Anisotropic Rabi model with a Kerr term: lowest level of a sector

A doublet (σz = ±1, σ₊ = σ₋† = |↑⟩⟨↓|) couples to an untruncated oscillator a. In units of a's quantum,
H = a†a + σz + 0.1a†²a² + 0.8(aσ₊ + a†σ₋) + 0.4(a†σ₊ + aσ₋).
Enclose the lowest energy E among the states that H connects to |0,↓⟩ (no quanta).

Bounds are rounded outwards (lower ones down, upper ones up). Gaps, misses and percentage errors come from the printed numbers.

aσ₊ annihilates |0,↓⟩, and a†σ₊ and a†σ₋ alternately generate |0,↓⟩, |1,↑⟩, |2,↓⟩, |3,↑⟩, |4,↓⟩, …. In this chain d(n) = ⟨n|H|n⟩ and β(n) = ⟨n−1|H|n⟩², counting sites from 0.
|2j,↓⟩: d(2j) = 2j − 1 + 0.1(2j)(2j−1) = 0.4j² + 1.8j − 1, β(2j) = 0.64(2j).
|2j+1,↑⟩: d(2j+1) = (2j+1) + 1 + 0.1(2j+1)(2j) = 0.4j² + 2.2j + 2, β(2j+1) = 0.16(2j+1).
Thus d = −1, 2, 1.2, 4.6, 4.2, 8, 8, 12.2, … and β = 0, 0.16, 1.28, 0.48, 2.56, 0.8, 3.84, 1.12, ….

For any weight q > 0, a link can lower the energy by at most qψ(n)² + (β/q)ψ(n−1)², by a completed square. So H ≥ diag R, with R(n) = d(n) − q(n) − β(n+1)/q(n+1) and q(0) = 0. The weights q(2j) = 2j and q(2j+1) = 1.6(2j+1) give
R(2j) = 0.4j² + 1.8j − 1 − 2j − 0.1 = 0.4j² − 0.2j − 1.1,
R(2j+1) = 0.4j² + 2.2j + 2 − 1.6(2j+1) − 0.64 = 0.4j² − j − 0.24.
So R = −1.1, −0.24, −0.9, −0.84, 0.1, … and E ≥ R(0) = −1.1.

Now keep sites 0 to 3 exact. For the tail, q(2j) = 2j and q(2j+1) = 2j+1 give
R(2j) = 0.4j² + 1.8j − 1 − 2j − 0.16 = 0.4j² − 0.2j − 1.16,
R(2j+1) = 0.4j² + 2.2j + 2 − (2j+1) − 0.64 = 0.4j² + 0.2j + 0.36.
Beyond site 3, R(n) ≥ R(4) = 0.04 ≥ x = −1.0648, so there the pivots of H − x, eliminated inwards by p(n) = d(n) − x − β(n+1)/p(n+1), are at least q(n). From q(4) = 4, rounding down:
p(3): 5.6648 − 2.56/4 → 5.0248
p(2): 2.2648 − 0.48/5.0248 → 2.1692
p(1): 3.0648 − 1.28/2.1692 → 2.4747
p(0): 0.0648 − 0.16/2.4747 → 0.0001
All are positive, so E ≥ −1.0648. The state ψ = (100, −16, 8, −1) has Σψ² = 10321 and Σdψ² = −10000 + 512 + 76.8 + 4.6 = −9406.6, and the links subtract 2(1600√0.16 + 128√1.28 + 8√0.48) ≥ 1580.7, so ⟨H⟩ ≤ (−9406.6 − 1580.7)/10321 ≤ −1.0645.

The coupling lowers the level by S = d(0) − E ≈ 0.0646. Each row is a separate certificate, whose pivots keep more digits than the worked ones.
last site kept | lower (pivots) | upper (chain cut there) | gap/S | time
1 | −1.066 | −1.052 | 0.22 | 3 ms
2 | −1.0652 | −1.0640 | 0.019 | 4 ms
3 | −1.064658 | −1.064584 | 0.0011 | 3 ms
4 | −1.0646404 | −1.0646384 | 3.1e-5 | 4 ms
5 | −1.064639596 | −1.064639516 | 1.2e-6 | 3 ms

The bound −1.1 misses by 55% of S, of which 65% is ⟨R⟩ − R(0) and 35% the dropped squares. Uncertified, ⟨a†a⟩ ≈ 0.0394 and ⟨σz⟩ ≈ −0.949.

Second-order perturbation theory about site 0 gives −1 − 0.16/3 ≈ −1.0533, which is too high by 18% of S. Fourth order adds (0.16/3²)(0.16/3 − 1.28/2.2) ≈ −0.0094, and the sum, −1.0627, is too high by 3.0% of S. Without the odd links (rotating-wave approximation) the lowest level is the unpaired |0,↓⟩, at −1, which is too high by 100% of S.

With the couplings scaled by λ, new round weights, and the miss and S taken from each row's upper bound:
λ | bound from the least R | E | its miss/S
0.25 | −1.00625 | [−1.00338, −1.00337] | 85%
0.5 | −1.0250 | [−1.0140, −1.0139] | 80%
1.5 | −1.2880 | [−1.1934, −1.1933] | 49%
2 | −1.640 | [−1.515, −1.514] | 25%
3 | −3.040 | [−2.835, −2.834] | 11%